Ising model on the spinel cation lattice, with J₁, J₂, J₃, J₄ and J₅

The infinite spinel cation lattice has sites (1,1,−3), (3,−1,−1) of type A and (0,0,0), (2,2,0), (2,0,2), (0,2,2) of type B, repeated with periods (4,4,0), (4,0,4) and (0,4,4), with metric R² = x² + y² + z². Each site has a spin σ = ±1, and H = Σ J σᵢσⱼ, counting each pair once, with couplings labelled by symmetry class.

class | R² | example | pairs per site
1 | 8 | (0,0,0) to (2,2,0), B–B | 2
2 | 11 | (−3,1,1) to (0,0,0), A–B | 4
3 | 12 | (−1,3,−1) to (−3,1,1), A–A | 2/3
4 | 24 | (0,0,0) to (4,−2,2), B–B | 4
5 | 27 | (5,1,1) to (0,0,0), A–B | 4

Bound the ground-state energy per site, E₀, for (J₁, J₂, J₃, J₄, J₅) = (3, −1, 2, 1, 1), (10, 5, 7, −1, 1), (10, 5, −5, −1, 1), (10, −6, 3, −2, 3) and (5, 1, −1, 1, 2).

With spatial averages C = ⟨σᵢσⱼ⟩, the energy per site is E = 2J₁C₁ + 4J₂C₂ + (2/3)J₃C₃ + 4J₄C₄ + 4J₅C₅. An inequality that holds in every state of a small cluster can be averaged over all the cluster's symmetry images. That makes it a linear constraint on these moments in any configuration, periodic or not. Below, a, b, c, … are the values on a cluster's sites, in order, and brackets give the classes of their pairs. Each step adds a constraint that the last optimum violates, and minimizes E again. The steps were picked from a wider search, with the final certificate known.

For (3, −1, 2, 1, 1), E = 6C₁ − 4C₂ + (4/3)C₃ + 4C₄ + 4C₅. Term by term, E ≥ −58/3 at the moments (C₁, C₂, C₃, C₄, C₅) = (−1, 1, −1, −1, −1).
On the triangle a (0,0,0), b (5,1,1), c (0,2,2) [ac in class 1; ab, bc in 5], ⟨(a+b+c)²⟩ = 3 + 2C₁ + 4C₅ ≥ 1, as the sum is odd, so L₁ = 1 + C₁ + 2C₅ ≥ 0. It was −2 at the last optimum; now linear programming gives E ≥ −46/3 at (−1, 1, −1, −1, 0).
On the triangle a (0,0,0), b (−3,1,1), c (−2,4,2) [ab, bc in 2; ac in 4], (a−b+c)² ≥ 1 gives L₂ = 1 − 2C₂ + C₄ ≥ 0. It was −2; now E ≥ −34/3 at (−1, 0, −1, −1, 0).
On (0,0,0), (2,2,0), (2,0,2) [all pairs in class 1], (a+b+c)² ≥ 1 gives L₃ = 1 + 3C₁ ≥ 0. It was −2; now E ≥ −26/3 at (−1/3, 0, −1, −1, −1/3).
On (−4,2,−2), (0,0,0), (−2,4,2) [all pairs in class 4], (a+b+c)² ≥ 1 gives L₄ = 1 + 3C₄ ≥ 0. It was −2; now E ≥ −22/3 at (−1/3, 1/3, −1, −1/3, −1/3).
On (−1,3,−1), (0,0,0), (−3,1,1) [ab, bc in 2; ac in 3], (a−b+c)² ≥ 1 gives L₅ = 1 − 2C₂ + C₃ ≥ 0. It was −2/3; now E ≥ −58/9 at (−1/3, 1/3, −1/3, −1/3, −1/3).
On a (−4,2,−2), b (−1,3,−1), c (0,0,0), d (−3,1,1), e (−2,4,2) [ab, ad, bc, be, cd, de in 2; bd in 3; ac, ae, ce in 4], ⟨(a−b+c−d+e)²⟩ = 5 − 12C₂ + 2C₃ + 6C₄ ≥ 1, so L₆ = 2 − 6C₂ + C₃ + 3C₄ ≥ 0. It was −4/3; now E ≥ −6 at (−1/3, 0, −1, −1/3, −1/3).
On (3,−1,−1), (0,0,0), (5,1,1) [ab in 2; ac in 3; bc in 5], (a+b+c)² ≥ 1 gives L₇ = 1 + C₂ + C₃ + C₅ ≥ 0. It was −1/3; now E ≥ −122/21 at (−1/3, 1/21, −5/7, −1/3, −1/3).
On a (0,0,0), b (2,2,0), c (−3,1,1), d (2,0,2), e (0,2,2) [ab, ad, ae, bd, be, de in 1; ac, ce in 2; bc, cd in 5], ⟨(a+b+c+d+e)²⟩ = 5 + 12C₁ + 4C₂ + 4C₅ ≥ 1, so L₈ = 1 + 3C₁ + C₂ + C₅ ≥ 0. It was −2/7; now E ≥ −16/3 at (−2/9, 1/18, −2/3, −1/3, −7/18).
The certificate is E + 16/3 = L₁ + (1/3)L₄ + L₆ + (1/3)L₇ + (5/3)L₈, in which no term is negative. From above, a search of periodic cells suggests σ = −1 only at (0,−2,−10), (−2,0,−10), (2,2,−8), (1,5,−7), (−2,2,−4), (0,4,−4), (1,1,−3), (−1,3,−1), (0,0,0), (2,2,0), (3,3,3), (−2,2,4), (0,−2,6), (−2,0,6), (−1,3,7), (2,0,10), (0,2,10), (1,1,13), with periods (4,4,0), (4,−4,0), (0,0,24) (36-site cell). Per cell 44 of 72, 68 of 144, 20 of 24, 96 of 144 and 100 of 144 pairs are antiparallel, which matches the optimum, so E₀ = −16/3.
Relative to the ordering energy (a uniformly random configuration’s energy minus this one’s), 16/3, the gap went 263%, 188%, 113%, 63%, 38%, 21%, 13%, 8.9%, 0, and dropping one constraint reopens it to 20% (L₁), 13% (L₄), 21% (L₆), 2.5% (L₇) or 8.9% (L₈). For general couplings the multipliers are (7J₅ − J₁ − J₂ − J₃)/3 on L₁, (5J₂ + 12J₄ + J₅ − J₁ − J₃)/9 on L₄, (J₁ − 5J₂ + J₃ − J₅)/9 on L₆, (5J₂ + 5J₃ + J₅ − J₁)/9 on L₇ and (7J₁ + J₂ + J₃ − 7J₅)/9 on L₈. Varying J₂ alone, the proof holds for −8/5 ≤ J₂ ≤ 4/5.

For (10, 5, 7, −1, 1), E = 20C₁ + 20C₂ + (14/3)C₃ − 4C₄ + 4C₅. With L₁ to L₈, E ≥ −94/3 at (−1/3, −1, −1, 1, 1).
On (0,0,0), (−3,1,1), (0,2,2) [ac in 1; ab, bc in 2], (a+b+c)² ≥ 1 gives L₉ = 1 + C₁ + 2C₂ ≥ 0. It was −4/3; now E ≥ −62/3 at (−1/3, −1/3, −1, 1, 1/3).
On the sites of L₅, (a+b+c)² ≥ 1 gives L₁₀ = 1 + 2C₂ + C₃ ≥ 0. It was −2/3; now E ≥ −158/9 at (−1/3, −1/3, −1/3, 1, 1/3).
On (0,0,0), (2,2,0), (4,−2,2) [ab in 1; ac, bc in 4], (a+b−c)² ≥ 1 gives L₁₁ = 1 + C₁ − 2C₄ ≥ 0. It was −4/3; now E ≥ −134/9 at (−1/3, −1/3, −1/3, 1/3, 1/3).
On a (3,−1,−1), b (0,0,0), c (2,2,0), d (1,−3,1), e (2,0,2) [bc, be, ce in 1; ab, ac, ae, bd, de in 2; ad in 3; cd in 5], ⟨(a+b+c+d+e)²⟩ = 5 + 6C₁ + 10C₂ + 2C₃ + 2C₅ ≥ 1, so L₁₂ = 2 + 3C₁ + 5C₂ + C₃ + C₅ ≥ 0. It was −2/3; now E ≥ −38/3 at (−1/3, 0, −1, 1/3, 0).
The certificate is E + 38/3 = 2L₃ + (2/3)L₈ + (4/3)L₁₀ + 2L₁₁ + (10/3)L₁₂. Take σ = −1 only where 2x + y ≡ 0, 2, 3, 7 mod 8 (12-site cell). Per cell 16 of 24, 24 of 48, 8 of 8, 16 of 48 and 24 of 48 pairs are antiparallel, which matches the optimum, so E₀ = −38/3.
Relative to the ordering energy, 38/3, the gap went 147%, 63%, 39%, 18%, 0, and dropping one constraint reopens it to 16% (L₃), 21% (L₁₁) or 18% (L₁₂). Dropping just L₈ or L₁₀ costs nothing. For general couplings the multipliers are (2J₁ + 2J₄ − 12J₅)/3 on L₃, (2J₃ + 18J₅ − 6J₂)/3 on L₈, (4J₃ + 6J₅ − 6J₂)/3 on L₁₀, −2J₄ on L₁₁ and (6J₂ − 2J₃ − 6J₅)/3 on L₁₂. Varying J₂ alone, the proof holds for 10/3 ≤ J₂ ≤ 16/3.

For (10, 5, −5, −1, 1), E = 20C₁ + 20C₂ − (10/3)C₃ − 4C₄ + 4C₅. With L₁ to L₁₂, E ≥ −52/3 at (0, −1/2, 1, 1/2, −1/2).
The certificate is E + 52/3 = (1/2)L₁ + 3L₈ + (17/2)L₉ + 2L₁₁ + (10/3)(1 − C₃). Take σ = −1 only at (4,2,−2), (3,−1,−1), (−1,3,−1), (0,0,0), (5,1,1), (1,5,1), (−2,4,2), (−1,−1,3), (3,3,3), (2,−2,4), (1,1,5), (5,5,5), with periods (8,0,0), (0,8,0), (0,0,8) (24-site cell). Per cell 24 of 48, 72 of 96, 0 of 16, 24 of 96 and 72 of 96 pairs are antiparallel, which matches the optimum, so E₀ = −52/3.
Relative to the ordering energy, 52/3, dropping one constraint reopens the gap to 12% (L₈), 12% (L₉) or 12% (L₁₁). Dropping just L₁ costs nothing. The simpler choice of σ = −1 only where x − y − z ≡ 0 mod 8 (6-site cell) has moments (0, −1/2, 1, 0, −1/2), so the certificate's nonzero term is L₁₁ = 1, and it lies 2·1 = 2 above the lower bound.

For (10, −6, 3, −2, 3), E = 20C₁ − 24C₂ + 2C₃ − 8C₄ + 12C₅. With L₁ to L₁₂, E ≥ −82/3 at (−1/3, 2/3, 1, 1/3, −1/3).
On a (3,−1,−1), b (0,0,0), c (2,2,0), d (2,0,2), e (0,2,2) [bc, bd, be, cd, ce, de in 1; ab, ac, ad in 2; ae in a further class 5′, with R² = 27], ⟨(b+c+d+e−a)²⟩ = 5 + 12C₁ − 6C₂ − 2C₅′ ≥ 1, so 2 + 6C₁ − 3C₂ − C₅′ ≥ 0. On a (1,1,−3), b (−2,−2,0), c (0,0,0), d (−3,1,1), e (0,2,2) [bc, ce in 1; ac, bd, cd, de in 2; be in 4; ae in 5; ab in 5′; ad in a further class 6, with R² = 32], ⟨(a+b+c−d+e)²⟩ = 5 + 4C₁ − 4C₂ + 2C₄ + 2C₅ + 2C₅′ − 2C₆ ≥ 1, so 2 + 2C₁ − 2C₂ + C₄ + C₅ + C₅′ − C₆ ≥ 0. On the centred tetrahedron a (5,−3,−3), b (1,1,−3), c (3,−1,−1), d (1,−3,1), e (5,1,1) [ac, bc, cd, ce in 3; ab, ad, ae, bd, be, de in 6], ⟨(a+b−c+d+e)²⟩ = 5 − 8C₃ + 12C₆ ≥ 1, so 1 − 2C₃ + 3C₆ ≥ 0. Adding these three with weights 3, 3 and 1 cancels C₅′ and C₆ and leaves L₁₃ = 13 + 24C₁ − 15C₂ − 2C₃ + 3C₄ + 3C₅ ≥ 0. It was −7; now E ≥ −2102/81 at (1/81, 61/81, 1, 41/81, −41/81).
On a (2,−2,−4), b (4,0,−4), c (5,−3,−3), d (1,1,−3), e (2,−4,−2), f (0,−2,−2), g (6,0,−2), k (4,2,−2), l (3,−1,−1), m (4,−4,0), o (6,−2,0), p (0,0,0), r (2,2,0), s (1,−3,1), t (5,1,1), u (4,−2,2), v (2,0,2), add these lines, whose means follow the arrows:
  ab + ae + af + bg + bk + ef + em + fp + gk + go + kr + mo + mu + ou + pr + pv + rv + uv → 18C₁
  −(ac + ad + al + bc + bd + bl + ce + cg + cm + co + df + dk + dp + dr + el + es + fl + fs + gl + gt + kl + kt + lm + lo + lp + lr + lu + lv + ms + ot + ps + rt + su + sv + tu + tv) → −36C₂
  −(ag + ak + am + ap + be + bf + bo + br + eo + ep + eu + fm + fr + fv + gm + gr + gu + ko + kp + kv + mv + ov + pu + ru) → −24C₄
  2(as + bt + cf + ck + cu + de + dg + dv + mt + os + pt + rs) → 24C₅
Over 2¹⁷ states the least sum is −30, so L₁₄ = 5 + 3C₁ − 6C₂ − 4C₄ + 4C₅ ≥ 0. It was −286/81; now E ≥ −974/47 at (−1/3, 16/47, −15/47, 22/141, −1/3).
On a (2,−2,−4), b (4,0,−4), c (5,−3,−3), d (1,1,−3), e (2,−4,−2), f (0,−2,−2), g (6,0,−2), k (4,2,−2), l (3,−1,−1), m (4,−4,0), o (6,−2,0), p (0,0,0), r (2,2,0), s (1,−3,1), t (5,1,1), u (4,−2,2), v (2,0,2), w (0,2,2), add:
  3(pr + pv + pw + rv + rw + vw) + 2(fp + kr + uv) + ab + ae + af + bg + bk + ef + em + gk + go + mo + mu + ou → 36C₁
  −(ac + ad + al + bc + bd + bl + ce + cg + cm + co + df + dk + el + es + fs + gl + gt + kt + lm + lo + ms + ot + su + tu) − 2(dp + dr + fl + kl + lp + lr + lu + lv + ps + rt + sv + tv) → −48C₂
  2(dl + ls + lt) → 6C₃
  −(ag + ak + am + ap + be + bf + bo + br + eo + ep + eu + fm + gm + gr + gu + ko + mv + ov) → −18C₄
  2(as + bt + cf + ck + cu + de + dg + mt + os) + dv + dw + pt + rs + sw + tw → 24C₅
Over 2¹⁸ states the least sum is −36, so L₁₅ = 6 + 6C₁ − 8C₂ + C₃ − 3C₄ + 4C₅ ≥ 0. It was −119/141; now E ≥ −3428/183 at (−109/549, 235/549, 24/61, 32/549, −220/549).
On the sites of L₁₅, add:
  5(pw + rw + vw) + 4(fp + kr + pr + pv + rv + uv) + 3(ab + em + go) + 2(ae + af + bg + bk + ef + gk + mo + mu + ou) → 66C₁
  −2(ac + al + bc + bl + ce + cg + cm + co + df + dk + el + fs + gl + kt + lm + lo + su + tu) − 3(ad + bd + dp + dr + es + gt + ms + ot + ps + rt + sv + tv) − 4(fl + kl + lp + lr + lu + lv) → −96C₂
  4(dl + ls + lt) → 12C₃
  −2(ag + ak + am + ap + be + bf + bo + br + eo + ep + eu + fm + gm + gr + gu + ko + mv + ov) → −36C₄
  4(as + bt + cf + ck + cu + de + dg + mt + os) + 3(dv + dw + pt + rs + sw + tw) → 54C₅
Over 2¹⁸ states the least sum is −72, so L₁₆ = 12 + 11C₁ − 16C₂ + 2C₃ − 6C₄ + 9C₅ ≥ 0. It was −37/183; now E ≥ −3686/197 at (−191/591, 173/591, 61/197, 145/591, −191/591).
The certificate is E + 3686/197 = (22/197)L₈ + (38/197)L₁₃ + (70/197)L₁₄ + (334/197)L₁₅ + (68/197)L₁₆. Take σ = −1 only at (0,4,−4), (1,1,−3), (0,6,−2), (3,−1,−1), (−1,3,−1), (6,−2,0), (0,0,0), (2,2,0), (4,4,0), (−2,6,0), (5,1,1), (1,5,1), (0,−6,2), (4,−2,2), (−2,4,2), (6,4,2), (3,−5,3), (7,−1,3), (4,0,4), (0,4,4), (−2,0,6), (2,2,8), (1,5,9), (0,2,10), with periods (4,8,−4), (−4,8,4), (4,0,12) (48-site cell). Per cell 60 of 96, 68 of 192, 12 of 32, 72 of 192 and 124 of 192 pairs are antiparallel, and the moments are (−1/4, 7/24, 1/4, 1/4, −7/24), so −3686/197 ≤ E₀ ≤ −17. The gap, (22/197)·(1/4) + (38/197)·2 + (70/197)·(1/3) + (334/197)·(1/2) + (68/197)·(23/24) = 337/197, comes from L₈ = 1/4, L₁₃ = 2, L₁₄ = 1/3, L₁₅ = 1/2 and L₁₆ = 23/24. The search did not close it.
Relative to the ordering energy, 17, the gap went 61%, 53%, 22%, 10%, 10%, and dropping one constraint widens it to 16% (L₁₃), 11% (L₁₄) or 11% (L₁₅). Dropping another loses only 0.037% (L₈) or 0.13% (L₁₆) of that energy. The simpler choice of σ = +1 only at (0,2,−6), (3,3,−5), (1,1,−3), (0,−2,−2), (2,4,−2), (0,6,−2), (3,−1,−1), (6,−2,0), (0,0,0), (−6,2,0), (1,−3,1), (0,−6,2), (2,0,2), (−1,−1,3), (−5,3,3), (−2,2,4), (0,4,4), (1,1,5), (−2,0,6), (0,0,8), with periods (8,−4,4), (4,8,−4), (−4,4,8) (42-site cell) has moments (−5/21, 13/42, 2/7, 11/42, −11/42), so the certificate's nonzero terms are L₈ = 1/3, L₁₃ = 29/14, L₁₄ = 1/3, L₁₅ = 23/42 and L₁₆ = 15/14, and it lies (22/197)·(1/3) + (38/197)·(29/14) + (70/197)·(1/3) + (334/197)·(23/42) + (68/197)·(15/14) = 2556/1379 above the lower bound.

For (5, 1, −1, 1, 2), E = 10C₁ + 4C₂ − (2/3)C₃ + 4C₄ + 8C₅. With L₁ to L₁₆, E ≥ −8 at (0, −1/2, 1, −1/3, −1/2).
On a (0,−2,−2), b (−2,0,−2), c (3,−1,−1), d (−2,−2,0), e (0,0,0), f (2,2,0), g (1,−3,1), k (−3,1,1), l (2,0,2), m (0,2,2), o (−1,−1,3), add:
  2(ae + be + de + ef + el + em) + ab + ad + bd + fl + fm + lm → 18C₁
  ce + do + eg + ek + eo + gl → 6C₂
  −(cg + ko) → −2C₃
  af + al + bf + bm + dl + dm → 6C₄
  2(ao + gm) + bc + bo + cd + fg + fk + kl → 10C₅
Over 2¹¹ states the least sum is −10, so L₁₇ = 5 + 9C₁ + 3C₂ − C₃ + 3C₄ + 5C₅ ≥ 0. It was −1; now E ≥ −36/5 at (1/5, −3/5, 1, −1/3, −3/5).
On a cluster of 19 sites, optimized weights (not listed), checked on all 2¹⁹ states, give L₁₈ = 16 + 27C₁ + 15C₂ − 2C₃ + 15C₄ + 13C₅ ≥ 0. It was −12/5; now E ≥ −20/3 at (−1/5, 0, 1/5, −1/3, −2/5).
The certificate is E + 20/3 = 2L₁ + (2/9)L₁₇ + (2/9)L₁₈. Take σ = −1 only where x − y − z ≡ 0 mod 8 (6-site cell). Per cell 6 of 12, 18 of 24, 0 of 4, 12 of 24 and 18 of 24 pairs are antiparallel, and the moments are (0, −1/2, 1, 0, −1/2), so E₀ = −20/3.
Relative to the ordering energy, 20/3, the gap went 20%, 8.0%, 0, and dropping one constraint reopens it to 24% (L₁), 2.1% (L₁₇) or 8.0% (L₁₈).

The searches whose results were kept took 5 s.